Sharing the kinetic energy among the terms of the potential 2√r + r^(3/2) in four dimensions

In the continuum in four dimensions, H = −∇² + V(r) (ħ = 1, mass ½), with V(r) = 2√r + r^(3/2). Bound the lowest level E for ℓ = 0, ℓ = 2 and ℓ = 4 by splitting H into two one-term problems. Errors, in brackets, are relative to the kinetic energy.

Bounds are rounded outwards (lower ones down, upper ones up), and the scaled levels ε are rounded down. Errors come from the printed numbers.

Give each term a share x of T = −∇². The lowest level of a sum is at least the sum of the lowest levels, which by scaling are 2^(4/5) x^(1/5) ε for 2√r and x^(3/7) ε for r^(3/2). Each ε is the level for coefficients of unit size. It depends on λ, where the centrifugal term is (λ² − ¼)/r². Validated node counts bound ε from below. The best shares make ⟨T⟩ equal in the pieces' own ground states. Next, λ²/r² can have its own shares y, so that a piece's kinetic part is proportional to x(−d²/dr² − 1/(4r²)) + yλ²/r², and its own λ is λ√(y/x). The best y make the pieces agree on ⟨1/r²⟩ too. Moments are uncertified, as is a piece's slack, which is its energy in the true state minus its lowest level. Errors are measured from the middle of the true level's interval.

For ℓ = 0, λ = 1, and the true level has 5.8575106 < E < 5.8575107, ⟨T⟩ ≈ 1.85 and ⟨1/r²⟩ ≈ 0.974. With ε = 2.08626 and 3.49335, equal shares give 3.1622 + 2.5955, or E ≥ 5.757 (5.4%), and ⟨T⟩ ≈ 1.26 and 2.22. Shares 0.311 and 0.689 give 2.87571 + 2.97788, or E ≥ 5.8535 (0.22%), with ⟨T⟩ ≈ 1.85 and 1.85, and ⟨1/r²⟩ ≈ 1.02 and 0.953. With both kinds of share:
term | x | y | own λ | ε | level | ⟨1/r²⟩ | share of slack
2√r | 0.28 | 0.341 | 1.1036 | 2.13328 | 2.87941 | 0.975 | 74%
r^(3/2) | 0.72 | 0.659 | 0.95670 | 3.42656 | 2.97656 | 0.974 | 26%
This sums to E ≥ 5.8559 (0.087%), so y removes 60% of the error. The radial function exp(−½(r/b)²) has ⟨H⟩ ≈ 2/b² + 2.266006√b + 1.60836b^(3/2). At b = 1.04 that is 1.84911 + 2.31088 + 1.70582, so E ≤ 5.8659 (0.45%). The radial function exp(−½(r/b)^1.8) has ⟨H⟩ ≈ 1.61313155/b² + 2.3836819√b + 1.8885972b^(3/2). At b = 0.933 that is 1.8531326 + 2.3024442 + 1.7020088, so E ≤ 5.857586 (0.0041%).

For ℓ = 2, λ = 3, and the true level has 9.3816879 < E < 9.3816880, ⟨T⟩ ≈ 3.19 and ⟨1/r²⟩ ≈ 0.272. With ε = 2.81186 and 6.4089, equal shares give 4.262 + 4.762, or E ≥ 9.02 (11%), and ⟨T⟩ ≈ 1.70 and 4.08. Shares 0.229 and 0.771 give 3.64573 + 5.73295, or E ≥ 9.3786 (0.097%), with ⟨T⟩ ≈ 3.18 and 3.19, and ⟨1/r²⟩ ≈ 0.279 and 0.270. With both kinds of share:
term | x | y | own λ | ε | level | ⟨1/r²⟩
2√r | 0.19 | 0.241 | 3.3787 | 2.92081 | 3.648195 | 0.272
r^(3/2) | 0.81 | 0.759 | 2.9040 | 6.27484 | 5.733000 | 0.272
This sums to E ≥ 9.38119 (0.016%), so y removes 84% of the error. The radial function r² exp(−½(r/b)^1.8) has ⟨H⟩ ≈ 3.0174571/b² + 2.9582291√b + 3.4138023b^(3/2). At b = 0.973 that is 3.1872448 + 2.9180197 + 3.2764808, so E ≤ 9.381746 (0.0018%).

For ℓ = 4, λ = 5, and the true level has 12.487751 < E < 12.487752, ⟨T⟩ ≈ 4.40 and ⟨1/r²⟩ ≈ 0.149. With ε = 3.33036 and 9.1124, equal shares give 5.048 + 6.770, or E ≥ 11.81 (15%), and ⟨T⟩ ≈ 2.02 and 5.80. Shares 0.189 and 0.811 give 4.15535 + 8.32994, or E ≥ 12.4852 (0.058%), with ⟨T⟩ ≈ 4.40 and 4.40, and ⟨1/r²⟩ ≈ 0.152 and 0.148. With both kinds of share:
term | x | y | own λ | ε | level | ⟨1/r²⟩
2√r | 0.15 | 0.196 | 5.7155 | 3.4891 | 4.156767 | 0.149
r^(3/2) | 0.85 | 0.804 | 4.8628 | 8.93168 | 8.330750 | 0.149
This sums to E ≥ 12.48751 (0.0055%), so y removes 91% of the error. The radial function r⁴ exp(−½(r/b)^1.8) has ⟨H⟩ ≈ 4.342051/b² + 3.336503√b + 4.80999b^(3/2). At b = 0.993 that is 4.403484 + 3.324805 + 4.759574, so E ≤ 12.48787 (0.0027%).